Carrying a lower bound's operators from one geometry to the next: two Si–H σ bonds of silanol with its H3–O–Si–H4 dihedral at 90°

Silanol (H₄OSi, SMILES O[SiH3]), turned about its O–Si bond so that the dihedral H3–O–Si–H4 is 90° (from 60°). Bond lengths in Å: Si–H4 1.46; Si–H6 1.47. We keep 4 electrons in 4 delocalized RHF/6-31G* orbitals, named by their main parts, and freeze the other 22. Filled in the mean field: 1 = σ(Si–H4) + σ(Si–H6), 2 = σ(Si–H4) − σ(Si–H6). Empty: 3 = σ*(Si–H6), 4 = σ*(Si–H4).

Let a_p and b_p remove an up and a down electron from orbital p, and E_pq = a_p†a_q + b_p†b_q. Then H = Σ h_pq E_pq + ½ Σ (pq|rs) (E_pq E_rs − δ_qr E_ps) is defined by these rounded integrals, with h_pq = h_qp and (pq|rs) = (qp|rs) = (rs|pq). Any others are set to zero. That can drop small repulsion integrals. With that and the rounding, this H is only a model of the active space. Energies are in millihartree.
h11 = −1772, h22 = −1613, h33 = −1018, h44 = −972, h12 = −1, h13 = −39, h14 = −32, h23 = −37, h24 = 45, h34 = −83
(11|11) = 450, (11|22) = 428, (11|33) = 410, (11|44) = 391, (22|22) = 429, (22|33) = 396, (22|44) = 389, (33|33) = 470, (33|44) = 315, (44|44) = 453
(12|12) = 162, (13|13) = 65, (14|14) = 55, (23|23) = 71, (24|24) = 69, (34|34) = 25
(11|12) = −2, (11|13) = 9, (11|14) = 8, (11|23) = 20, (11|24) = −23, (11|34) = 32, (22|12) = 3, (22|13) = −17, (22|14) = −14, (22|23) = 22, (22|24) = −29, (22|34) = 21, (33|12) = −99, (33|13) = −23, (33|14) = 28, (33|23) = 64, (33|24) = 21, (33|34) = 4, (44|12) = 97, (44|13) = 22, (44|14) = −28, (44|23) = −40, (44|24) = −50, (44|34) = 26
(12|13) = 26, (12|14) = −30, (12|23) = −64, (12|24) = −52, (12|34) = 21, (13|14) = 18, (13|23) = −48, (13|24) = 12, (13|34) = 9, (14|23) = 9, (14|24) = 47, (14|34) = −2, (23|24) = 6, (23|34) = 2, (24|34) = −24

E₀ is the lowest energy of this finite-basis H for 4 electrons with total spin 0. ⟨H⟩ is linear in the moments γ_pq = ⟨E_pq⟩ and Γ(pq|rs) = ⟨E_pq E_rs⟩ − δ_qr γ_ps, the spin-free one- and two-electron reduced density matrices (RDMs). As H is real, we can take the state to be real, with γ_pq = γ_qp and Γ(pq|rs) = Γ(rs|pq) = Γ(qp|sr). Minimizing ⟨H⟩ over all values of the moments that meet a chosen set of necessary conditions is a semidefinite program, and gives a lower bound (the variational 2-RDM method, or bootstrap).

Our operators are the excitations E_pq, the triplet excitations M_pq = √6 b_p†a_q, the singlet pairs S_pq = b_q a_p + b_p a_q, the triplet pairs T_pq = √6 a_q a_p, the hole pairs S† and T†, and c_p = √2 a_p and c†. The square roots only clear fractions. Averaging a state over all directions of its spin leaves γ and Γ unchanged, so we always do so, for trial states too. Then γ and Γ determine the averages of our operators' products. Normal ordering gives
⟨E_pq†E_rs⟩ = δ_pr γ_qs + Γ(qp|rs)
⟨M_pq†M_rs⟩ = 3δ_pr γ_qs − Γ(qp|rs) − 2Γ(qs|rp)
⟨S_pq†S_rs⟩ = Γ(pr|qs) + Γ(ps|qr)
⟨T_pq†T_rs⟩ = Γ(pr|qs) − Γ(ps|qr)
For holes, add 2δ_pq w_rs + 2δ_rs w_pq − δ_ps w_rq − δ_rq w_ps to each Γ(pq|rs), where w = δ − γ.

The N-representability conditions that we impose are:
- Sum rules, two for the number of electrons and one for the total spin: Σ γ_pp = 4, Σ_r Γ(pq|rr) = 3γ_pq and Σ_r Γ(pr|rq) = 0.
- Box bounds: 0 ≤ γ_pp ≤ 2, 0 ≤ Γ(pp|qq) ≤ 4, and any other γ is within ±1 and Γ within ±2.
- ⟨A†A⟩ ≥ 0 for each single operator A above.
- The square O†O has ⟨O†O⟩ ≥ 0 for every real combination O of the operators in a chosen basis, so that their moment matrix ⟨A†B⟩ is positive semidefinite. It has a block for each type of operator, and the constant 1 counts as type E. Complete blocks give the P (S, T), Q (S†, T†) and G (E, M) conditions.

This H is small enough to diagonalize, so we do that first. To make a trial state, we take the main kets of the exact lowest state, and optimize and round their amplitudes. This trial state, which we don't normalize, gives an upper bound. In its kets, pq creates the singlet pair a_p†b_q† + a_q†b_p†, and pp creates a_p†b_p†.
ψ = 500|11 22⟩ − 27|11 33⟩ − 26|11 44⟩ − 21|22 33⟩ − 19|12 33⟩ + 18|12 44⟩ − 18|22 44⟩ − 7|22 34⟩ + 4|12 34⟩ + 4|33 44⟩
Its energy is U ≈ −4523.246, and its correlation energy, counted from its first ket, is 20. The orbitals hold 1.99, 1.98, 0.02 and 0.01 electrons. By the gap we mean U minus the lower bound, and by a gain or loss a rise or fall of the lower bound. We also solve with complete blocks beforehand, and use that bound and E₀ to judge our progress and decide when to stop.

We start with these operators in the basis:
Complete blocks: S†
The bound is then −5421.

At each step we look for single operators or small groups that would rule out the current minimizer, and shortlist them, mainly by cheap estimates that use ψ. We try each candidate by solving again, and keep the one that raises the bound most per operator. Those that we show or work through are picked afterwards: the winner, and a sample that favours large gains and violations. Choices are made before rounding, and ties or very near ties are broken arbitrarily. Gains, losses and computed bounds follow from the rounded gaps, so a very small gain or loss shows as zero. Moments, matrix entries, weights and other diagnostics are each rounded from unrounded values, so they can disagree in the last digits, or show as zero when small. Numbers are computed in floating point unless they are called proved. Proved bounds are rounded outwards, and the windows between them come from the printed numbers, as do percentages. By the minimizer we mean the optimal moments, taken near their analytic centre if they aren't unique.

The dual solution is a certificate: it writes ⟨H⟩ as the bound plus nonnegative terms, such as weighted squares. A term's slack is its value in ψ, so the slacks add up to the gap and show where the bound, or ψ, falls short. In a tight certificate, an operator's square can therefore have a large weight only if the operator nearly annihilates ψ. A certificate's split into squares isn't unique, so squares that we quote in different places can come from different splits.

Step 1. The gap is 898. We try 22 candidates, and show 11.
Terms with most slack, taking at most one from each block: 198(2 − Γ(12|33)) has 393; 46(2 + Γ(14|43)) has 92.
(a) The minimizer has Γ(11|34) = 2 (0.00 in ψ; coefficient 64 in ⟨H⟩, counting every term with this moment) and Γ(13|42) = 2 (0.00 in ψ; coefficient 24 in ⟨H⟩). For A = T13, B = T14 and C = T23,
⟨A†A⟩ = Γ(11|33) − Γ(13|31) = 0.07
⟨A†B⟩ = Γ(11|34) − Γ(13|41) = 3.96, ⟨B†B⟩ = Γ(11|44) − Γ(14|41) = 0.01
⟨A†C⟩ = Γ(12|33) − Γ(13|32) = 3.97, ⟨B†C⟩ = Γ(12|43) − Γ(13|42) = −3.96, ⟨C†C⟩ = Γ(22|33) − Γ(23|32) = 0.01
So O = A − B − C has ⟨O†O⟩ = −24, against less than 0.1 in ψ.
Adding T13, T14 and T23 would constrain Γ(12|33), Γ(13|42) and Γ(11|34), whose box-bound terms have slack 393 + 36 + 4 = 433. They gain 431.
(b) The minimizer has Γ(12|33) = 2 (0.01 in ψ; coefficient −198 in ⟨H⟩), γ33 = 0.04, Γ(11|33) = 0.06, Γ(13|31) = −0.02, Γ(13|32) = −1.97, Γ(22|33) = 0.04 and Γ(23|32) = 0.04. For O = M13 + M23,
⟨O†O⟩ = [3γ33 − 2Γ(11|33) − Γ(13|31)] + [3γ33 − 2Γ(22|33) − Γ(23|32)] − 2[2Γ(12|33) + Γ(13|32)] = 0.02 + 0.00 − 4.06 = −4.04, against 0.01 in ψ.
Adding M13 and M23 would constrain Γ(12|33), whose box-bound term has slack 393. They gain 404.
(c) For O = T13 − T23,
⟨O†O⟩ = [Γ(11|33) − Γ(13|31)] + [Γ(22|33) − Γ(23|32)] − 2[Γ(12|33) − Γ(13|32)] = 0.08 + 0.00 − 7.94 = −7.86, against less than 0.01 in ψ.
Adding T13 and T23 would constrain Γ(12|33), whose box-bound term has slack 393. They gain 392.
Gains from other candidates: E12 and E33 → 398; E12, E33 and E43 → 491; E21 and E33 → 392; M12 and M33 → 225; M34 and M43 → 57; T13 and T34 → 70; T13†, T14† and T23† → 438; T13† and T23† → 399.
We keep M13 and M23. Since M23 takes an electron from the nearly empty σ*(Si–H6), it nearly annihilates ψ, and its square averages to only 0.027 there. The new certificate has M23 in the square of M23 + 0.73 M13, with weight 138.

Step 2. The gap is 494. We try 23 candidates, and show 12.
(a) The minimizer has Γ(13|22) = −1.59 (0.00 in ψ; coefficient −34 in ⟨H⟩), γ11 = 1.97, γ13 = 0.19, γ33 = 0.04, Γ(11|22) = 3.91, Γ(12|21) = −1.96, Γ(12|23) = 1.74, Γ(22|33) = 0.03 and Γ(23|32) = 0.03. For O = M21 − M23,
⟨O†O⟩ = [3γ11 − 2Γ(11|22) − Γ(12|21)] + [3γ33 − 2Γ(22|33) − Γ(23|32)] − 2[3γ13 − Γ(12|23) − 2Γ(13|22)] = 0.05 + 0.03 − 4.02 = −3.94, against 0.06 in ψ.
Adding M21 gains 94.
(b) The minimizer has Γ(34|44) = −1.37 (0.00 in ψ; coefficient 52 in ⟨H⟩), γ34 = 0.01, γ44 = 0.03, Γ(33|44) = 0.07, Γ(34|43) = −0.03 and Γ(44|44) = 0.00. For O = M43 − M44,
⟨O†O⟩ = [3γ33 − 2Γ(33|44) − Γ(34|43)] + [3γ44 − 3Γ(44|44)] − 2[3γ34 − 3Γ(34|44)] = 0.01 + 0.09 − 8.28 = −8.18, against 0.05 in ψ.
Adding M43 and M44 would constrain Γ(14|43), Γ(13|34) and Γ(23|44), whose box-bound terms have slack 92 + 50 + 40 = 182. They gain 231, and separately they gain 81 and 113.
(c) The minimizer has Γ(12|34) = −2 (0.00 in ψ; coefficient 42 in ⟨H⟩) and Γ(14|32) = 1.98 (0.00 in ψ; coefficient 18 in ⟨H⟩). For A = T13† and B = T24†,
⟨A†A⟩ = 6 − 3γ11 − 3γ33 + Γ(11|33) − Γ(13|31) = 0
⟨A†B⟩ = Γ(12|34) − Γ(14|32) = −3.98, ⟨B†B⟩ = 6 − 3γ22 − 3γ44 + Γ(22|44) − Γ(24|42) = 0.03
So O = A + B has ⟨O†O⟩ = −7.9, against 0.04 in ψ.
Adding T13† and T24† would constrain Γ(12|34), whose box-bound term has slack 48. They gain 48.
Gains from other candidates: E12, E14 and E34 → 162; E14 and E34 → 92; M14 → 52; M22 → 86; M24 → 37; M33 → 11; M43 → 81; M44 → 113; T14 and T34 → 90.
We keep M43 and M44. Since M43 takes an electron from the nearly empty σ*(Si–H6), it nearly annihilates ψ, and its square averages to only 0.045 there. The new certificate has M43 in the square of M43 + 0.6 M13 − 0.38 M23 − 0.21 M44, with weight 31, and its cross terms with M43 supply 40 of the coefficient 52 of Γ(34|44) in ⟨H⟩.

In tables, O combines the new operators, and perhaps some already in the basis, so that its square has a negative average at the minimizer.

Steps 3 to 19, showing only what we keep:
step | gap | add | O | ⟨O†O⟩ | in ψ | gain
3 | 263.2 | M12 | M12 + 0.9 M43 | −3.0 | 0.06 | 80.0
4 | 183.2 | M34 | M34 − 0.9 M43 | −7.6 | 0.09 | 72.5
5 | 110.7 | M42 | M13 + 0.9 M43 + 0.5 M42 | −1.7 | 1.6 | 36.8
6 | 73.9 | M24 | M23 − M24 | −3.5 | 0.05 | 22.5
7 | 51.4 | M14 | M14 + M34 | −1.3 | 0.06 | 28.0
8 | 23.36 | M21 | M21 + 0.7 M12 − 0.6 M24 | −0.24 | 0.018 | 8.22
9 | 15.14 | M22 | M22 + 0.7 M14 + 0.6 M13 | −0.10 | 0.038 | 3.63
10 | 11.51 | M41 | M23 + 0.9 M13 + 0.7 M24 − 0.2 M41 | −0.068 | 0.16 | 2.53
11 | 8.98 | M11 | M11 + 0.9 M22 + 0.6 M12 + 0.5 M21 | −0.033 | 0.0011 | 1.24
12 | 7.74 | M31, M32 | M23 + 0.8 M44 − 0.6 M13 + 0.1 M31 − 0.1 M32 | −0.038 | 0.013 | 1.16
13 | 6.58 | E12, E33, E44 | E12 − 0.9 E33 + 0.9 E44 | −0.075 | 0.015 | 2.75
14 | 3.83 | E24, E31, E42 | E24 + 0.1 E31 + 0.1 E42 | −0.023 | 0.024 | 0.65
15 | 3.18 | E21 | E44 + 0.9 E12 − 0.9 E33 + 0.8 E21 | −0.0085 | 0.0043 | 0.30
16 | 2.884 | E13, E14, E41 | E24 + 0.9 E13 + 0.7 E14 + 0.1 E31 + 0.1 E41 + 0.1 E42 | −0.045 | 0.0074 | 0.995
17 | 1.889 | E34 | E12 + 0.7 E34 − 0.5 E33 + 0.4 E44 | −0.010 | 0.0053 | 0.451
18 | 1.438 | E23 | E14 − 0.9 E23 − 0.8 E13 − 0.7 E24 | −0.0083 | 0.00094 | 0.177
19 | 1.261 | E32 | E23 − 0.4 E14 + 0.3 E24 + 0.06 E32 − 0.04 E31 | −0.0023 | 0.00034 | 0.189

With 28 operators added, the gap is 1.072. We stop here to keep the program small. The gap misses our target of 0.938 by a factor of about 1.14, so we loosen our targets for the later geometries by that factor. We try removing each operator in turn, but drop none.

The sum-of-squares certificate for the conditions that we chose, rounded to rational numbers and verified in exact arithmetic, proves E₀ ≥ −4524.319. These are some of its main squares:
weight | operator | slack
277 | S12† + 0.24 S14† + 0.21 S23† + 0.18 S24† + … | 0.04
153 | E12 − 0.65 E33 + 0.65 E44 − 0.61 E24 + … | 0.19
83 | S11† + 0.92 S22† + 0.54 S13† + 0.5 S14† + … | 0.19
60 | M22 + 0.93 M11 + 0.53 M14 + 0.43 M13 + … | 0.06
The sum M11 + M22 is √6 times the spin-lowering operator of orbital 1 and orbital 2 together, whose spins largely cancel: its square averages to 0 in ψ, against 0.017 for M22 alone.

With the trial state, we have proved −4524.319 ≤ E₀ ≤ −4523.245, a window of 1.074, or 5.4% of ψ's correlation energy. Our earlier diagonalization gave E₀ ≈ −4523.355, so the lower bound is off by 0.964 and the upper by 0.110.

The next geometry: two Si–H σ bonds of silanol with its H3–O–Si–H4 dihedral at 150°. We number each geometry's orbitals to match the last as well as we can, by their names, integrals and mean-field density, and carry each operator over by those numbers. H now has these integrals:
h11 = −1773, h22 = −1613, h33 = −964, h44 = −1027, h12 = 1, h13 = −30, h14 = −41, h23 = −47, h24 = 35, h34 = −80
(11|11) = 450, (11|22) = 429, (11|33) = 387, (11|44) = 413, (22|22) = 429, (22|33) = 387, (22|44) = 398, (33|33) = 447, (33|44) = 318, (44|44) = 471
(12|12) = 162, (13|13) = 53, (14|14) = 67, (23|23) = 68, (24|24) = 71, (34|34) = 27
(11|12) = 3, (11|13) = 8, (11|14) = 9, (11|23) = 24, (11|24) = −19, (11|34) = 31, (22|12) = −3, (22|13) = −13, (22|14) = −17, (22|23) = 31, (22|24) = −20, (22|34) = 20, (33|12) = −95, (33|13) = −29, (33|14) = 19, (33|23) = 45, (33|24) = 42, (33|34) = 30, (44|12) = 96, (44|13) = 29, (44|14) = −21, (44|23) = −16, (44|24) = −65
(12|13) = 31, (12|14) = −24, (12|23) = −48, (12|24) = −67, (12|34) = −31, (13|14) = 18, (13|23) = −46, (13|24) = −14, (13|34) = −6, (14|23) = −16, (14|24) = 47, (14|34) = 11, (23|24) = 6, (23|34) = 28, (24|34) = 4

As before, we first diagonalize H, solve with complete blocks, and make a trial state:
ψ = 500|11 22⟩ − 28|11 44⟩ − 26|11 33⟩ − 22|22 44⟩ + 19|12 44⟩ − 18|12 33⟩ − 17|22 33⟩ − 7|22 34⟩ − 6|12 34⟩ + 4|33 44⟩ − 2|11 34⟩
Its energy is U ≈ −4521.380, and its correlation energy, counted from its first ket, is 20. The orbitals hold 1.99, 1.98, 0.01 and 0.02 electrons.

With the same 38 operators, the bound is −4523.083 and the gap is 1.703. This is what removing some of them would lose, for the last H and for this one:
operator | loss before | loss now
E23 | 0.301 | 0.190
E42 | 0.356 | 0.126
M22 | 0.271 | 0.215
M41 | 0.415 | 0.487
M42 | 0.544 | 0.113
S12† | 0.563 | 0.748

Step 1. The gap is 1.703. We try 19 candidates, and show 7.
(a) The minimizer has Γ(34|34) = −0.0070 (0.003 in ψ; coefficient 27 in ⟨H⟩), Γ(23|23) = −0.136 (−0.103 in ψ; coefficient 68 in ⟨H⟩), Γ(22|22) = 1.98, Γ(24|24) = −0.123, Γ(33|33) = 0.015 and Γ(44|44) = 0.017. For O = S33 + 0.9 S44 + 0.1 S22,
⟨O†O⟩ = 2Γ(33|33) + 1.62Γ(44|44) + 0.02Γ(22|22) + 3.6Γ(34|34) + 0.4Γ(23|23) + 0.36Γ(24|24) = 0.030 + 0.028 + 0.040 − 0.025 − 0.054 − 0.044 = −0.025, against 0.022 in ψ.
Adding S22, S33 and S44 gains 0.126.
(b) The minimizer has Γ(12|34) = 0.011 (0.006 in ψ; coefficient −62 in ⟨H⟩) and Γ(33|44) = 0.010 (0.001 in ψ). For A = E12, B = E43, C = E44 and D = E33,
⟨A†A⟩ = γ22 + Γ(12|21) = 0.0129
⟨A†B⟩ = Γ(12|34) = 0.0108, ⟨B†B⟩ = γ33 + Γ(34|43) = 0.013
⟨A†C⟩ = Γ(12|44) = −0.0119, ⟨B†C⟩ = γ34 + Γ(34|44) = 0.004, ⟨C†C⟩ = γ44 + Γ(44|44) = 0.035
⟨A†D⟩ = Γ(12|33) = 0.0114, ⟨B†D⟩ = Γ(33|34) = 0.002, ⟨C†D⟩ = Γ(33|44) = 0.010, ⟨D†D⟩ = γ33 + Γ(33|33) = 0.030
So O = A − 0.7B + 0.5C − 0.4D has ⟨O†O⟩ = −0.0090, against 0.0048 in ψ.
Adding E43 gains 0.702.
Gains from other candidates: S13, S23 and S44 → 0.065; T13, T23 and T24 → 0.091; T13†, T14† and T23† → 0.085; T13†, T14† and T24† → 0.091; T14† and T24† → 0.056.
We keep E43, which moves an electron from σ*(Si–H6) to σ*(Si–H4).

Step 2. The gap is 1.001. We try 15 candidates, and show 9.
Terms with most slack: the square of M44 − 0.86 M12 − 0.83 M24 + 0.79 M22 + … with weight 24 has 0.28; the square of S22† + 0.91 S11† + 0.74 S14† + 0.57 S13† + … with weight 79 has 0.19; the square of E12 + 0.64 E44 − 0.63 E33 − 0.6 E24 + … with weight 153 has 0.18.
(a) The minimizer has Γ(34|34) = −0.0070 (0.003 in ψ; coefficient 27 in ⟨H⟩), Γ(22|22) = 1.98, Γ(23|23) = −0.122, Γ(24|24) = −0.112, Γ(33|33) = 0.014 and Γ(44|44) = 0.016. For O = S33 + 0.9 S44 + 0.1 S22,
⟨O†O⟩ = 2Γ(33|33) + 1.62Γ(44|44) + 0.02Γ(22|22) + 3.6Γ(34|34) + 0.4Γ(23|23) + 0.36Γ(24|24) = 0.028 + 0.026 + 0.040 − 0.025 − 0.049 − 0.040 = −0.020, against 0.022 in ψ.
Adding S22, S33 and S44 gains 0.059.
(b) The minimizer has γ33 = 0.0154 (0.0138 in ψ) and Γ(11|34) = −0.003 (0.002 in ψ; coefficient 62 in ⟨H⟩). For A = T13†, B = T23† and C = T14†,
⟨A†A⟩ = 6 − 3γ11 − 3γ33 + Γ(11|33) − Γ(13|31) = 0.0228
⟨A†B⟩ = −3γ12 + Γ(12|33) − Γ(13|32) = 0.0198, ⟨B†B⟩ = 6 − 3γ22 − 3γ33 + Γ(22|33) − Γ(23|32) = 0.0224
⟨A†C⟩ = −3γ34 + Γ(11|34) − Γ(13|41) = −0.0102, ⟨B†C⟩ = Γ(12|43) − Γ(13|42) = 0.0002, ⟨C†C⟩ = 6 − 3γ11 − 3γ44 + Γ(11|44) − Γ(14|41) = 0.0143
So O = A − 0.8B + 0.7C has ⟨O†O⟩ = −0.0020, against 0.00069 in ψ.
Adding T13†, T14† and T23† gains 0.018.
Gains from other candidates: the constant and E11 → 0.047; the constant and E22 → 0.047; E11 and E22 → 0.047; S11, S22, S33 and S44 → 0.422; S11, S33 and S44 → 0.001; T13, T14, T23 and T24 → 0.031; T14, T23 and T24 → 0.018.
We keep S11, S22, S33 and S44.

With 5 operators added, the gap is 0.579. We stop here, because the gap meets our loosened target of 0.972, and it meets the original one of 0.850 too. Complete blocks would leave 0.379. We try removing each operator in turn, but drop none.

The sum-of-squares certificate for the conditions that we chose, rounded to rational numbers and verified in exact arithmetic, proves E₀ ≥ −4521.959. These are some of its main squares:
weight | operator | slack
148 | E24 + 0.49 E14 − 0.26 E21 + 0.25 E23 + … | 0.12
138 | E12 − 0.67 E33 + 0.67 E44 − 0.57 E43 + … | 0.14
64 | S11† + 0.9 S22† + 0.38 S14† + 0.28 S13† + … | 0.04
49 | M23 − 0.88 M13 + 0.45 M44 + 0.45 M12 + … | 0.04

With the trial state, we have proved −4521.959 ≤ E₀ ≤ −4521.379, a window of 0.580, or 2.9% of ψ's correlation energy. Our earlier diagonalization gave E₀ ≈ −4521.429, so the lower bound is off by 0.530 and the upper by 0.050.

The next geometry: two Si–H σ bonds of silanol with its H3–O–Si–H4 dihedral at 180°. H now has these integrals:
h11 = −1772, h22 = −1613, h33 = −1033, h44 = −960, h12 = 1, h13 = −44, h14 = −25, h23 = −29, h24 = 52, h34 = −72
(11|11) = 450, (11|22) = 428, (11|33) = 415, (11|44) = 385, (22|22) = 428, (22|33) = 403, (22|44) = 382, (33|33) = 462, (33|44) = 327, (44|44) = 437
(12|12) = 162, (13|13) = 69, (14|14) = 52, (23|23) = 72, (24|24) = 67, (34|34) = 37
(11|12) = 2, (11|13) = 10, (11|14) = 5, (11|23) = 14, (11|24) = −28, (11|34) = 29, (22|12) = −3, (22|13) = −19, (22|14) = −10, (22|23) = 19, (22|24) = −31, (22|34) = 17, (33|12) = −85, (33|13) = −12, (33|14) = 29, (33|23) = 61, (33|34) = −10, (44|12) = 87, (44|13) = 12, (44|14) = −31, (44|23) = −44, (44|24) = −35, (44|34) = 38
(12|13) = 19, (12|14) = −35, (12|23) = −71, (12|24) = −40, (12|34) = 52, (13|14) = 16, (13|23) = −41, (13|24) = 26, (13|34) = 13, (14|23) = 24, (14|24) = 42, (14|34) = −15, (23|24) = 4, (23|34) = −20, (24|34) = −32

As before, we first diagonalize H, solve with complete blocks, and make a trial state:
ψ = 500|11 22⟩ − 28|11 33⟩ − 26|11 44⟩ − 23|22 33⟩ + 17|12 44⟩ − 17|22 44⟩ − 16|12 33⟩ + 10|12 34⟩ − 6|22 34⟩ + 4|33 44⟩
Its energy is U ≈ −4524.189, and its correlation energy, counted from its first ket, is 20. The orbitals hold 1.99, 1.98, 0.02 and 0.01 electrons.

With the same 43 operators, the bound is −4524.828 and the gap is 0.639. This is what removing some of them would lose, for the last H and for this one:
operator | loss before | loss now
E13 | 0.043 | 0.437
M32 | 0.455 | 0.087
M43 | 0.194 | 0.235
S11 | 0.363 | 0.373
S11† | 0.373 | 0.457
S14† | 0.381 | 0.050

We add nothing here, because the gap meets our loosened target of 1.087, and it meets the original one of 0.951 too. Complete blocks would leave 0.447. We try removing each operator in turn, but drop none.

The sum-of-squares certificate for the conditions that we chose, rounded to rational numbers and verified in exact arithmetic, proves E₀ ≥ −4524.829. These are some of its main squares:
weight | operator | slack
242 | S12† + 0.18 S14† + 0.13 S23† − 0.09 S13† + … | 0.02
140 | E12 + 0.68 E34 + 0.6 E44 − 0.6 E33 + … | 0.17
73 | S11† + 0.93 S22† + 0.37 S13† + 0.25 S14† + … | 0.04
31 | M24 + 0.9 M13 + 0.64 M14 − 0.41 M23 + … | 0.02

With the trial state, we have proved −4524.829 ≤ E₀ ≤ −4524.189, a window of 0.640, or 3.2% of ψ's correlation energy. Our earlier diagonalization gave E₀ ≈ −4524.266, so the lower bound is off by 0.563 and the upper by 0.077.

Here is a summary, with the gap that each H has if we give it the final basis, or complete blocks:
H3–O–Si–H4 in degrees | gap at first | added | dropped | kept | gap then | with the final basis | with complete blocks
90 | 898 | 28 | 0 | 38 | 1.072 | 0.643 | 0.432
150 | 1.703 | 5 | 0 | 43 | 0.579 | 0.579 | 0.379
180 | 0.639 | 0 | 0 | 43 | 0.639 | 0.639 | 0.447